Casimir bounds for Fe₉ as a 9-site fragment of the square lattice

All 9 sites are Fe³⁺ (s = 5/2). H = Σ J Sᵢ·Sⱼ over 11 bonds (model values, cm⁻¹):
J = 30 on 1–2, 1–5, 2–3, 2–6, 4–5, 4–7, 5–6, 5–8, 6–9, 7–8, 8–9
Bound E₀, the lowest of its 1.0×10⁷ energies, by splitting H into solvable pieces.

Bounds, including those in the coupled state's steps, are rounded outwards (lower ones down, upper ones up). Gaps, the slack and its shares come from the printed numbers.

If H is a sum of pieces, E₀ is at least the sum of their lowest eigenvalues. S(A) sums the spins on the sites A, so S(A)² = Σ s(s+1) + 2Σ Sᵢ·Sⱼ. Two such spins of sizes a and b, coupled to c (written a ⊗ b → c), have S(A)·S(B) = [c(c+1) − a(a+1) − b(b+1)]/2.

Minimizing each bond, E₀ ≥ −11×30×(5/2)×(5/2 + 1) = −2887.5. That would need S₅·S(1,4,6,8) = −4×8.75 = −35, below its minimum −27.5.

A star is a site with some of its neighbours. A linear program shares the couplings among stars:
  30 S₅·S(1,4,6,8) ≥ −30×(5/2)×(10 + 1) = −825
  30 S₂·S(1,3,6) ≥ −30×(5/2)×(15/2 + 1) = −637.5
  30 S₇·S(4,8) ≥ −30×(5/2)×(5 + 1) = −450
  30 S₉·S(6,8) ≥ −30×(5/2)×(5 + 1) = −450
So E₀ ≥ −825 − 637.5 − 450 − 450 = −2362.5. Bicliques such as S(1,6)·S(2,5) gain nothing.

Any state's mean energy bounds E₀ from above. A collinear state with 2, 5, 7, 9 down satisfies every bond and gives −11×187.5 = −2062.5. In a coupled state Sᵢ acts as gᵢS(A) (projection theorem), with g = 1 at first. Joining A to B adds the energy K times the product S(A)·S(B), where K = Σ J gᵢgⱼ over the bonds between them:
  Align S(1,3,6) to 15/2: g = 1/3.
  Align S(5,7) to 5: g = 1/2.
  S(1,3,6) with S₂, 15/2 ⊗ 5/2 → 5: product (30 − 63.75 − 8.75)/2 = −21.25, K = 3×30×(1/3) = 30, energy −637.5; g scales by (63.75 − 21.25)/30 = 17/12 and −5/12.
  S(1,2,3,6) with S₈, 5 ⊗ 5/2 → 15/2: product (63.75 − 30 − 8.75)/2 = 12.5, K = 0, energy 0; g scales by (30 + 12.5)/63.75 = 2/3 and 1/3.
  S(1,2,3,6,8) with S₉, 15/2 ⊗ 5/2 → 5: product (30 − 63.75 − 8.75)/2 = −21.25, K = 30×(17/54) + 30×(1/3) = 175/9, energy −14875/36; g scales by (63.75 − 21.25)/30 = 17/12 and −5/12.
  S(1,2,3,6,8,9) with S₄, 5 ⊗ 5/2 → 15/2: product (63.75 − 30 − 8.75)/2 = 12.5, K = 0, energy 0; g scales by (30 + 12.5)/63.75 = 2/3 and 1/3.
  S(1,2,3,4,6,8,9) with S(5,7), 15/2 ⊗ 5 → 5/2: product (8.75 − 63.75 − 30)/2 = −42.5, K = 2×30×(289/972)×(1/2) + 2×30×(1/3)×(1/2) + 2×30×(17/54)×(1/2) = 4595/162, energy < −1205.47.
So E₀ ≤ −637.5 − 14875/36 − 1205.47 < −2256.1, with S = 5/2.

method | certified E₀ | relative gap to −2302.2
11 bonds | ≥ −2887.5 | 25%
+ 27 stars | ≥ −2362.5 | 2.6%
+ 3 bicliques | ≥ −2362.5 | 2.6%
+ mixtures of S(A)², S(B)², S(A)·S(B) (0.7 s) | ≥ −2362.5 | 2.6%
SDP, ⟨O†O⟩ ≥ 0 for O linear in the spins (36 moments, <0.1 s) | ≥ −2887.6 | 25%
SDP, O quadratic (702 moments, 0.4 s) | ≥ −2305.1 | 0.13%
collinear | ≤ −2062.5 | 10%
coupled | ≤ −2256.1 | 2.0%
matrix-product state (80 multiplets kept, S = 5/2, 1 s) | ≤ −2302.2 | 0

Uncertified ⟨Sᵢ·Sⱼ⟩ in the matrix-product state (coupled state in brackets): −7.02 (−7.08) on 1–2, −6.85 (−6.32) on 1–5, −7.24 (−7.08) on 2–3, −6.66 (−7.08) on 2–6, −6.79 (−7.08) on 4–5, −7.51 (−7.08) on 4–7, −6.68 (−6.32) on 5–6, −6.65 (−6.69) on 5–8, −7.19 (−6.69) on 6–9, −7.04 (−6.69) on 7–8, −7.10 (−7.08) on 8–9. The last split's slack, −2302.2 + 2362.5 = 60.3, divides among its pieces by how far their means in that state (from unrounded correlations) exceed their minima:
piece | mean | minimum | share
30 S₉·S(6,8) | −428.9 | −450 | 35%
30 S₅·S(1,4,6,8) | −809.2 | −825 | 26%
30 S₇·S(4,8) | −436.4 | −450 | 23%
30 S₂·S(1,3,6) | −627.8 | −637.5 | 16%